Boundary terms in a cluster bound for the Kondo–Hubbard model on the trimerized chain at n = 1

Spin-½ electrons move on an infinite one-dimensional lattice with sites A, B and C in each cell. Each site i also has a localized spin ½, labelled i′. Each cell's bonds, with the far end's cell offset in brackets, are of two types:
  α (in trimers): A–B, B–C, with t = 1
  β (between trimers): C–A(1), with t = 0.3
Each site has two bonds.

  H = −Σ_bonds t T_ij + Σ_sites [(U/2) q_i² + J_K S_i·S_i′],

with T_ij = Σ_σ (c†_iσ c_jσ + h.c.), q_i = n_i − 1 and S_i the spin at i. Here U = 2 and J_K = −2. There is n = 1 electron per site, and e is the ground-state energy per site.

Take the cluster A0 B0 C0 A1, with sites numbered 1 to 4 in that order. Sites are named by position, so B1 is site B of cell 1. Which equalities between the means of equivalent operators raise its lower bound on e most, once the weights of H's own terms are optimized?

Bounds are rounded outwards (lower ones down, upper ones up). Gaps and percentages come from the printed numbers.

Averaging a ground state over the lattice's symmetries keeps its energy and gives equivalent terms equal means. The equivalent sites are A ~ C. So if a cluster operator h has the same total coefficient, for each type of term, as one cell of H, then 3e = ⟨h⟩, which is at least the lowest level λ of h over all sectors of particle number and Sᶻ. Particle–hole symmetry makes a chemical potential unnecessary. A cluster's means refer to the lowest state of h, or to a mixture if there are several. The cluster has the bonds α 12 23, β 34. Equal weights give
  h = −(T_12 + T_23) − 0.3 T_34 − (4/3)(S_1·S_1′ + S_3·S_3′ + S_4·S_4′) + (2/3)(q_1² + q_3² + q_4²) − 2 S_2·S_2′ + q_2²,
and e ≥ −1.03241. The largest sector has 346 states. Some of the means that should agree are (uncertified)
  S_1·S_1′ 0.193, S_3·S_3′ 0.189, S_4·S_4′ 0.239;
  q_1² 0.186, q_3² 0.199, q_4² 0.043;
  T_12 1.227, T_23 1.134.
The optimized weights round to
  h = −0.79 T_12 − 1.21 T_23 − 0.3 T_34 − 1.29 S_1·S_1′ − 2.71 S_3·S_3′ − 2 S_2·S_2′ + 0.32 q_1² + 1.73 q_3² − 0.05 q_4² + q_2².
With 0, 1, 2, … electrons the lowest levels are about 3.00, −0.34, −2.27, −2.928, −2.932, −2.928, −2.27, −0.34, 3.00. The proved minimum gives e ≥ −2.93208/3 = −0.97736. A separate certificate, not shown, has less rounded coefficients, and its own minimum over all particle numbers gives −0.97720.

Upper bounds come from trial states. Uncorrelated sites, filled at random so as to minimize just the on-site terms, have energy −0.5. A Fermi sea among frozen local spins (hardly any net spin) gives e ≤ −0.91307. Matrix-product states of bond dimension 16, 40 and 100 give e ≤ −0.95848, −0.95941 and −0.95960. A gap is the distance from a lower bound to −0.95960, relative to the energy −0.5 + 0.95960 = 0.45960 gained over the uncorrelated sites.

If operators F and G are equivalent in the lattice, a multiple of F − G may be added to h, and the best one forces ⟨F⟩ = ⟨G⟩. For the five types of operator whose means disagree most, among simple ones on up to three orbitals, imposing just the most violated relation gives
  S_3·S_4′ − S_3′·S_4, with mean 0.131: e ≥ −0.97597;
  S_1′·S_2′ − S_2′·S_3′, with mean 0.079: e ≥ −0.97671;
  q_4² S_3·S_4′ − q_3² S_3′·S_4, with mean 0.044: e ≥ −0.97645;
  S_1′·S_2 − S_2·S_3′, with mean 0.043: e ≥ −0.97555;
  S_1·S_2 − S_2·S_3, with mean 0.032: e ≥ −0.97596.
Each step below makes such trials and keeps the best, reoptimizing all coefficients. An arrow is a translation, and ~ another symmetry.
step | F | G | their sites | ⟨F⟩, ⟨G⟩ before | both after | lower bound | its rise as a share of the starting gap
1 | S_1′·S_2 | S_2·S_3′ | A0 B0 ~ B0 C0 | −0.184, −0.227 | −0.207 | −0.97555 | 9.4%
2 | S_3·S_4′ | S_3′·S_4 | C0 A1 ~ C0 A1 | −0.225, −0.356 | −0.294 | −0.97437 | 6.7%
3 | S_2′·S_3 | S_1·S_2′ | B0 C0 ~ A0 B0 | −0.288, −0.320 | −0.300 | −0.97405 | 1.8%
4 | S_1′·S_2′ | S_2′·S_3′ | A0 B0 ~ B0 C0 | −0.376, −0.420 | −0.403 | −0.97387 | 1.0%
5 | q_4² S_3′·S_4′ | q_3² S_3′·S_4′ | A1 C0 ~ C0 A1 | −0.076, −0.081 | −0.081 | −0.97382 | 0.3%
6 | S_1·S_2 | S_2·S_3 | A0 B0 ~ B0 C0 | −0.306, −0.311 | −0.309 | −0.97378 | 0.2%

Optimizing the weights of H's terms imposes 5 relations and gives −0.97720. Whole families (on any orbitals, primed or not), with P_ij = c†_i↑ c†_i↓ c_j↓ c_j↑ + h.c., X_ij = Σ_σ (c†_iσ c_jσ + h.c.)(n_i,−σ − ½), Y_ij = Σ_σ (c†_iσ c_jσ + h.c.)(n_i,−σ − n_j,−σ)² and S_ij = ½ c†_i σ c_j + h.c. (σ being the Pauli matrices), add to that:
family | more relations | lower bound | share of that gap closed
+ S_i·S_j | 6 | −0.97375 | 20%
+ q_k² S_i·S_j | 17 | −0.97463 | 15%
+ P_ij | 1 | −0.97588 | 7.5%
+ q_i q_j | 1 | −0.97588 | 7.5%
+ q_i² q_j² | 1 | −0.97597 | 7.0%
+ Y_ij | 1 | −0.97640 | 4.5%
+ S_k·S_ij | 1 | −0.97645 | 4.3%
+ X_ij | 1 | −0.97654 | 3.8%
+ q_k² T_ij | 1 | −0.97686 | 1.9%
+ the families on up to two orbitals together | 11 | −0.97372 | 20%
+ the families on up to three orbitals together | 30 | −0.97361 | 20%
The first eight families' largest mismatches at the optimized weights are S_3·S_4′ −0.211 against S_3′·S_4 −0.342; q_4² S_3·S_4′ −0.004 against q_3² S_3′·S_4 −0.048; P_12 0.132 against P_23 0.121; q_2 q_3 −0.121 against q_1 q_2 −0.132; q_1² q_2² 0.134 against q_2² q_3² 0.126; Y_12 0.995 against Y_23 0.986; S_3′·S_13 −0.066 against S_1′·S_13 −0.076; X_13 0.107 against X_31 0.091.
The last row took 3 s from a warm start, and the six chosen relations reach 95% of its gain over their starting point.

The gap 0.01401 of the best bound splits among the terms of H by the difference of their uncertified means:
term | coefficient per site | mean in the bound | in the best trial state | part of the gap
S_i·S_i′ on A and C | −4/3 | 0.19984 | 0.20405 | −0.00561
q_i² on A and C | 2/3 | 0.17071 | 0.15526 | −0.01030
S_i·S_i′ on B | −2/3 | 0.16957 | 0.17192 | −0.00157
q_i² on B | 1/3 | 0.26007 | 0.25450 | −0.00186
T_ij on α bonds | −2/3 | 1.10749 | 1.09739 | 0.00673
T_ij on β bonds | −0.1 | 0.56273 | 0.29674 | 0.02660
These approximate parts add up to 0.01399.

Result: −0.97361 ≤ e ≤ −0.95960, a gap of 3.0%. The lower bound comes from adding the families on up to three orbitals together, by a separate certificate that is not shown. The best mean-field energy found, −0.91307, is too high by 0.04653 to 0.06054.